17 spin-polarized electrons on Haldane's sphere at 2l = 31 with V₁ and V₃ repulsion

N = 17 spin-polarized electrons share the 32 orbitals of one Landau level on a sphere, a finite shell with l = 31/2. That is one flux quantum below the value 2l = 2 N − 2 of the composite-fermion liquid ν = 1/2 state. With n_m the number of pairs of angular momentum 2l − m (m odd), and Haldane's pseudopotentials V_m as coefficients,
H = n₁ + n₃.
Bound the ground-state energy E.

Bounds are rounded outwards (lower ones down, upper ones up), and the certificate's constant down. Gaps come from the printed numbers.

The 16 numbers n_m ≥ 0 sum to 136. Spread evenly over the pair states they give 32.35, the mean energy of all 5.7×10⁸ states. The occupations 00111111110000000000111111111000 of the L_z orbitals give E ≤ 26.54. An unrestricted determinant (0.4 s) gives E ≤ 26.26. Gaps to the best upper bound are given as shares of the 6.09 gained below that mean.

Minimizing ⟨H⟩ over mean n_m, under conditions that every state obeys, bounds E from below. The rank-k density multipole has the square G_k = 17 + 2 Σ R_k(m) n_m ≥ 0, where the 6j symbol in R_k(m) = 32(−1)^m{31/2 31/2 31−m; 31/2 31/2 k} makes it a polynomial in x = (31 − m)(32 − m)/511.5 − 1: R₁ = x, R₂ = (1023 x² + 2 x − 341)/680. The 15 holes form h_m = n_m − (1/16) w_m ≥ 0 pairs in a channel of w_m states, so n₁ ≥ 61/16, n₃ ≥ 57/16, n₅ ≥ 53/16 and so on.
The G_k with k ≤ 2 leave the bound at the trivial 0.
With G₁, …, G₃ alone, the minimum 7.94 has n₁ ≈ 7.95, n₅ ≈ 65.81, n₁₇ ≈ 35.51 and n₁₉ ≈ 26.73, where R₃ ≈ 0.155, −0.435, 0.376, 0.207 and G₁ = G₂ = G₃ = 0. Dually, with rounded multipliers, every V_m ≥ 0.1587 + 0.5561 R₁ + 0.6330 R₂ + 0.4168 R₃, and Σ R_k n_m ≥ −8.5, so E ≥ 136·0.1587 − 8.5·1.6059 ≥ 7.93.
With G₁, …, G₄ alone, the minimum 11.32 has n₁ ≈ 11.33, n₅ ≈ 55.95, n₁₅ ≈ 54.23, n₁₇ ≈ 3.10 and n₃₁ ≈ 11.39, where R₄ ≈ −0.155, −0.076, −0.233, −0.400, 1.000 and G₁ = G₂ = G₃ = G₄ = 0. Dually, again with rounded multipliers, every V_m ≥ 0.1939 + 0.5334 R₁ + 0.6367 R₂ + 0.4491 R₃ + 0.1518 R₄, so E ≥ 136·0.1939 − 8.5·1.7710 ≥ 11.31.
With G₁, …, G₈ alone, the minimum 12.28 has n₁ ≈ 12.29, n₅ ≈ 51.16, n₁₁ ≈ 14.53, n₁₃ ≈ 20.51, n₁₉ ≈ 27.21, n₂₁ ≈ 4.63 and n₃₁ ≈ 5.66, where R₈ ≈ −0.374, −0.278, 0.059, −0.265, 0.324, 0.084, 1.000 and G₁ = G₂ = G₃ = G₄ = G₇ = G₈ = 0.
With G₁, …, G₁₀ alone, the minimum 14.35 has n₁ ≈ 14.27, n₃ ≈ 0.0838, n₅ ≈ 38.18, n₇ ≈ 2.89, n₉ ≈ 30.05, n₁₅ ≈ 7.67, n₁₇ ≈ 17.75, n₂₁ ≈ 13.47 and n₂₃ ≈ 11.62, where R₁₀ ≈ −0.184, −0.144, 0.031, 0.178, −0.251, −0.046, −0.281, 0.321, 0.084 and G₁ = G₂ = G₃ = G₆ = G₇ = G₈ = G₉ = G₁₀ = 0.
Each row gives the bound, and the multipole that its minimum violates most, both from unrounded n_m.
conditions | E ≥ | gap | worst multipole | time
G_k, k ≤ 2 | 0.00 | 431% | G₃ = −113 | <1 ms
G_k, k ≤ 3 | 7.94 | 301% | G₄ = −46 | 2 ms
G_k, k ≤ 4 | 11.32 | 245% | G₁₇ = −51 | 2 ms
G_k, k ≤ 5 | 11.32 | 245% | G₁₇ = −51 | 2 ms
G_k, k ≤ 6 | 11.32 | 245% | G₁₇ = −51 | 3 ms
G_k, k ≤ 8 | 12.28 | 230% | G₉ = −50 | 5 ms
G_k, k ≤ 10 | 14.35 | 196% | G₁₆ = −16 | 8 ms
G_k, k ≤ 12 | 14.35 | 196% | G₁₆ = −16 | 10 ms
G_k, k ≤ 16 | 15.50 | 177% | G₂₂ = −14 | 10 ms
G_k, k ≤ 20 | 15.63 | 175% | G₂₂ = −7.5 | 30 ms
G_k, k ≤ 28 | 15.76 | 172% | all ≥ 0 | 40 ms
all G_k, holes | 16.65 | 158% | all ≥ 0 | 80 ms

A rounded certificate for the full linear program subtracts
0.3578 G₁ + 0.3363 G₂ + 0.1975 G₃ + 0.1275 G₇ + 0.1298 G₈ + 0.1082 G₉ + 0.0184 G₁₄ + 0.0413 G₁₅ + 0.0436 G₁₆ + 0.0065 G₂₉ + 0.2763 h₃ + 0.0654 h₁₃ + 0.1239 h₂₇ + 0.283 h₂₉ + 0.3376 h₃₁
from H, leaving the constant −21.92252 and pair energies ≥ 0.28356. So E ≥ 136·0.28356 − 21.92252 ≥ 16.64. The best trial state's excess of 9.62 over that sits, by unrounded values, in h₃ (24%), G₈ (11%), G₉ (10%), G₇ (10%), G₃ (9%) and G₂ (9%), with the other 27% in smaller terms. The unrounded certificate, which isn't printed, proves the stronger 16.65.

For cubic O, O†O + OO† has no three-body part, so it constrains the n_m too. Its positivity for O = a†a†a† (T1: 42 blocks up to 5×5, 0.1 s) gives 20.15 (gap 100%). Adding O = a†a†a (T2: 46 blocks up to 16×16, 0.3 s) gives 22.36 (gap 64%). In all, 22.36 ≤ E ≤ 26.26, with the lower bound from the run with T2, whose own certificate isn't printed.

The mean n_m for m ≤ 19 at each optimum, and the structure factor from all the unrounded n_m (uncertified):
m | x | spread evenly | linear program | + T1, T2 | best trial
1 | 0.82 | 16.73 | 13.09 | 13.53 | 14.26
3 | 0.59 | 15.63 | 3.56 | 8.83 | 12.00
5 | 0.37 | 14.53 | 33.41 | 23.59 | 15.84
7 | 0.17 | 13.44 | 11.82 | 13.63 | 16.01
9 | −0.01 | 12.34 | 17.38 | 14.15 | 14.57
11 | −0.18 | 11.24 | 4.50 | 10.43 | 12.04
13 | −0.33 | 10.15 | 2.31 | 7.13 | 9.70
15 | −0.47 | 9.05 | 11.68 | 8.37 | 8.17
17 | −0.59 | 7.95 | 7.58 | 9.28 | 7.16
19 | −0.70 | 6.85 | 9.61 | 7.77 | 6.48
G_k/17 for k = 1, …, 12, linear program: 0, 0, 0, 0.16, 2.68, 0.42, 0, 0, 0, 0.74, 1.04, 2.06.
+ T1, T2: 0.01, 0.08, 0.19, 0.63, 1.45, 0.55, 0.32, 0.24, 0.33, 0.53, 1.05, 1.15.
Best trial: 0.06, 0.15, 0.26, 1.05, 0.74, 0.41, 0.44, 0.49, 0.54, 0.60, 0.64, 0.66.

Adding ⟨H⟩ ≤ 26.26 and extremizing each quantity proves that every ground state has 10.51 ≤ ⟨n₁⟩ ≤ 17.29, 7.60 ≤ ⟨n₃⟩ ≤ 15.75, 1.88 ≤ ⟨G₄⟩ ≤ 32.94 and G₁ ≤ 11.3. As L(L + 1) = 255.75 G₁, its angular momentum is L ≤ 105/2, out of a possible 255/2.